Certifying the spin gap of a C₂₂H₁₆ hydrocarbon with four hexagons in the Hubbard model

The molecule is C₂₂H₁₆, with the SMILES c1ccc(-c2cccc3cccc(-c4ccccc4)c23)cc1. Its 22 carbons, numbered in that order, have one π orbital each, and the 25 bonds are 1–2–…–19, 21–22, 1–22, 4–21, 5–20, 9–20, 13–20 and 14–19. The Hamiltonian is H = −t Σ hᵢⱼ + U Σ nᵢ↑nᵢ↓, where hᵢⱼ = Σσ (c†ᵢσ cⱼσ + h.c.) hops along a bond. Here t = 1 and U = 1.5, so energies are in units of t.

For 22 π electrons in this finite lattice model, E(M) is the lowest energy with Sᶻ = M, that is, with total spin at least M. Is the ground state a singlet, and by what margin?

Bounds are rounded outwards (lower ones down, upper ones up). Gaps and percentages come from the rounded numbers.

The Hückel levels are ±2.4794, ±2.1543, ±2, ±1.6504, ±1.4770, ±1.1878, ±1 (three times), ±0.8192 and ±0.4736, so 22 free electrons close a shell below a gap of 0.9472. Atoms 1, 3, 5, 7, 9, 11, 13, 15, 17, 19 and 21 form one sublattice, against 11 in the other, so Lieb's theorem gives S = 0, but not the size of the gap.

Free electrons have −30.48 at M = 0 and −29.54 at M = 1. With the interaction, matrix-product states of bond dimension 200 give E(0) ≤ −23.028 and E(1) ≤ −22.218.

The trial states suggest Δ = E(1) − E(0) ≈ 0.810, but a positive lower bound on Δ needs a lower bound on E(1) above −23.028. We minimize ⟨H⟩ over moments for which ⟨A†B⟩ is a positive semidefinite matrix, and verify the dual solution in interval arithmetic. The sector enters as ⟨A†Z⟩ = 0 for Z = Σnᵢ − 22 and, for M = 1, the total Sᶻ − 1. Moments are averaged over particle–hole conjugation and the eight permutations of the atoms that preserve H. Rung 0 draws A and B from 1, cᵢσ, nᵢ, nᵢ↑nᵢ↓, cᵢ↑cᵢ↓ and the spins Sᵢ, and each later rung adds a family, all together with adjoints, spin-rotated images and i ↔ j.

rung | added | moments | seconds | E(0) ≥ | E(1) ≥ | Δ ≥ | Δ ≤
0 | – | 388 and 682 | 0.7 | −30.484 | −29.537 | −6.509 | 8.266
1 | nᵢ↓cᵢ↑ on the 22 atoms | 504 and 924 | 1.1 | −23.551 | −23.012 | 0.016 | 1.333
2 | Sᶻᵢcⱼ↑ + S⁻ᵢcⱼ↓ on the 25 bonds | 989 and 1943 | 5.4 | −23.272 | −22.609 | 0.419 | 1.054
3 | Sᶻᵢcₖ↑ + S⁻ᵢcₖ↓ on the 34 pairs i, k two bonds apart | 2210 and 4470 | 46 | −23.191 | −22.525 | 0.503 | 0.973

Rung 1 is the first to prove Δ > 0, and the last bracket is 58% as wide as the expected gap. So the ground state is a singlet, and these bounds put every other spin at least 0.503 higher. The differences of each rung's two lower bounds, 0.539, 0.663 and 0.666 from rung 1 on, are only estimates. At rung 2, a rotation-invariant mixture with only ⟨S²⟩ ≥ 2 has 989 moments and gives E(1) ≥ −23.272, a loss of 0.663.

Some uncertified moments at rung 3, beside the symmetry-averaged trial states', are:

moment | M = 0, optimum | M = 0, trial | M = 1, optimum | M = 1, trial
⟨Sᶻ₁⟩ | 0.000 | 0.000 | 0.055 | 0.052
⟨Sᶻ₂⟩ | 0.000 | 0.000 | 0.004 | −0.011
⟨Sᶻ₃⟩ | 0.000 | 0.000 | 0.046 | 0.045
⟨Sᶻ₄⟩ | 0.000 | 0.000 | 0.018 | 0.004
⟨Sᶻ₅⟩ | 0.000 | 0.000 | 0.087 | 0.118
⟨Sᶻ₆⟩ | 0.000 | 0.000 | 0.082 | 0.089
⟨Sᶻ₇⟩ | 0.000 | 0.000 | 0.022 | 0.018
⟨Sᶻ₈⟩ | 0.000 | 0.000 | 0.137 | 0.170
⟨h₁₂⟩ | 1.273 | 1.281 | 1.229 | 1.247
⟨h₂₃⟩ | 1.312 | 1.314 | 1.323 | 1.343
⟨h₃₄⟩ | 1.188 | 1.200 | 1.097 | 1.112
⟨h₄₅⟩ | 0.767 | 0.746 | 0.907 | 0.909
⟨h₅₆⟩ | 1.272 | 1.297 | 1.000 | 0.914
⟨h₅,₂₀⟩ | 1.023 | 1.021 | 1.007 | 1.026
⟨h₆₇⟩ | 1.205 | 1.200 | 1.337 | 1.422
⟨h₇₈⟩ | 1.368 | 1.388 | 1.159 | 1.089

For other values of U the first rungs give these lower bounds on Δ.

U | E(0) ≤ | E(1) ≤ | difference | rung 1 | rung 2
1 | −25.333 | −24.469 | 0.864 | 0.424 | 0.638
2 | −20.904 | −20.147 | 0.757 | −0.404 | 0.180
4 | −14.297 | −13.814 | 0.483 | −1.753 | −0.718
8 | −8.011 | −7.808 | 0.203 | −2.219 | −1.102
16 | −4.151 | −4.054 | 0.097 | −1.485 | −0.726